The dipole moment μ_z of NF₂ from energy bounds alone

NF₂ lies in the yz plane, with z pointing from N along the bisector of its two equal bonds. It has N–F = 1.34 Å and ∠FNF = 104°. Ĥ is the Coulomb Hamiltonian of 17 electrons (8 more are frozen) in 11 orbitals: 2b₂² 4a₁² 3b₂² 5a₁² 1b₁² 1a₂² 4b₂² 6a₁² 2b₁¹ of Hartree–Fock (ROHF) in cc-pVDZ, and the 2 virtual combinations closest to the STO-3G space. Its rounded integrals define a finite-basis problem, not the continuum one. Energies are in mEh, with totals counted from E(ROHF) = −253.169 Eh. The spin-averaged Fock levels are 2b₂ −1652 (90% on F), 4a₁ −1081 (53% on F), 3b₂ −810 (76% on F), 5a₁ −798 (78% on F), 1b₁ −776 (88% on F), 1a₂ −701 (100% on F), 4b₂ −668 (99% on F), 6a₁ −587 (51% on N), 2b₁ −213 (88% on N), 7a₁ 379 (56% on N) and 5b₂ 384 (66% on N). Percentages are uncertified weights of orbitals on sets of like atoms and, below, of vectors in excitations i → a of the ROHF determinant (only the largest are listed).

ψ is the lowest of 1350 ²B₁ states (in C₂v), and A is the dipole moment μ_z, Σqz over all charges q, about the centre of nuclear charge (in D). Operators are projected on these states. Enclose ⟨A⟩ in ψ from the concavity of the lowest energy of Ĥ + λA, using a sharp floor under the second level and these trial states, found anew at each λ in fixed orbitals: configuration interaction truncated by excitation rank. Bounds are rounded outwards. Widths are taken from the printed bounds; other table entries, intermediate steps and diagnostics use unrounded values.

As exceptions, the worked example's bounds on ⟨A⟩, its δ, each λ* and ratios quoted in the text come from the printed numbers. The Ritz bound U is rounded up, and Temple's L down.

Shell by shell, ROHF gives 0.453 (frozen electrons) − 2×0.720 (2b₂) + 2×0.565 (4a₁) − 2×0.589 (3b₂) + 2×0.015 (5a₁) − 2×0.734 (1b₁) − 2×1.062 (1a₂) − 2×0.942 (4b₂) + 2×1.755 (6a₁) + 2.496 (2b₁) ≈ −0.47. A's spectrum lies between A₋ = −11.3 and A₊ = 16.8. With ψ as a trial state, the lowest ²B₁ level of Ĥ + λ(A + 0.5) obeys E₀(λ) ≤ E₀(0) + λ(⟨A⟩ + 0.5). So ⟨A⟩ is enclosed by a Ritz bound U ≥ E₀(0) and Temple's L = E − σ²/(β − E) ≤ E₀(±λ), where E and σ are a trial state's mean energy and spread. β is the second level (at λ = 0, 74% 1b₁ → 2b₁) rounded down, and is proved by an untimed Cholesky factorization after lifting the lowest state. λ is in mEh per D.

CISD (132 functions) has U = −82.7. At λ = 50, L = −94.28 − 146.51²/(326 + 94.28) ≈ −145.4, so ⟨A⟩ ≥ −0.5 + (−145.4 + 82.7)/50 ≈ −1.8. At λ = −50, L = −124.39 − 121.38²/(194 + 124.39) ≈ −170.7, so ⟨A⟩ ≤ −0.5 + (−82.7 + 170.7)/50 ≈ 1.3.
λ | E | σ | β | L | ⟨A⟩
−200 | −594.1 | 267 | −360 | −899.6 | ≤ 3.6
−100 | −218.2 | 173 | 50 | −330.5 | ≤ 2.0
−50 | −124.4 | 121 | 194 | −170.7 | ≤ 1.3
−20 | −93.3 | 111 | 260 | −128.1 | ≤ 1.8
−10 | −87.0 | 112 | 278 | −121.4 | ≤ 3.4
0 | −82.8 | 115 | 295 | −117.9 | –
10 | −80.7 | 120 | 309 | −117.6 | ≥ −4.0
20 | −80.7 | 126 | 320 | −120.3 | ≥ −2.4
50 | −94.3 | 147 | 326 | −145.4 | ≥ −1.8
100 | −168.9 | 170 | 192 | −249.2 | ≥ −2.2
200 | −554.6 | 154 | −231 | −628.0 | ≥ −3.3

Summed over excited states, the uncertified curvature −E₀″(0) is χ = 2×1.15²/843 (15% 1b₁ 6a₁ → 2b₁ 7a₁) + 2×1.62²/865 (24% 3b₂ → 5b₂) + 2×0.975²/958 (25% 6a₁² → 5b₂²) + 2×1.07²/1024 (24% 4a₁ → 7a₁) + … ≈ 0.0227. If the uncertainty δ = U − L(0) = 35.2 and χ stayed constant, ±λ would give a width of 2δ/λ + χλ, which is least, 2.5, at λ* = √(70.4/0.0227) ≈ 56. Of the actual 3.1, rounding aside, about 56% comes from the errors of L, 38% from curvature and the rest from the error of U.

For each trial space, trying round λ in a range set by λ*, the excitation gap and A's spread, and with the width in units of 0.266, the distance from ROHF's −0.475 to the uncertified true −0.209:
trial | dimension | ms each | δ | λ* | best λ tried | lower | upper | width
ROHF | 1 | <0.1 | 490 | 210 | ±50 | A₋ | A₊ | 110
CIS | 14 | 0.3 | 480 | 210 | ±100 | −5 | 9 | 53
CISD | 132 | 2 | 35 | 56 | ±50 | −1.8 | 1.3 | 12
CISDT | 533 | 30 | 14 | 35 | ±50 | −1.0 | 0.8 | 6.8
CISDTQ | 1104 | 230 | 0.73 | 8.0 | ±10 | −0.40 | −0.02 | 1.4

From CISD to CISDTQ, δ shrinks 48-fold and the width 8.2-fold. The ROHF value, −0.475, is first excluded by CISDTQ, and that proves that correlation in this space raises ⟨A⟩ by 0.07 to 0.46 D. ⟨A⟩ is negative, as CISDTQ is the first to prove. Of the uncertified shift, 0.266, changes of occupation (chiefly 3b₂ −0.031, 6a₁ −0.033, 2b₁ +0.020, 7a₁ +0.050 and 5b₂ +0.048) supply 0.158. The other 0.108 is off-diagonal, A_pq times the density matrix, with its largest terms from 1b₁–2b₁ (2×1.19×0.0659 ≈ 0.16), 6a₁–7a₁ (2×1.19×(−0.0386) ≈ −0.092) and 3b₂–5b₂ (2×1.75×0.0170 ≈ 0.060).

Varying N–F, with new orbitals but λ kept near its best value above, CISDTQ gives:
N–F | ROHF value | β − U | δ | λ | lower | upper
1.20 Å | 0.15 | 511 | 0.18 | ±5 | 0.24 | 0.40
1.34 Å | −0.47 | 382 | 0.73 | ±10 | −0.40 | −0.02
1.60 Å | −1.52 | 218 | 4.3 | ±20 | −1.6 | −0.4
1.80 Å | −2.09 | 119 | 9.1 | ±20 | −2.1 | −0.3
2.10 Å | −2.65 | 48 | 9.1 | ±20 | −2.0 | −0.1

So ⟨A⟩ has opposite signs at 1.20 Å and 1.34 Å.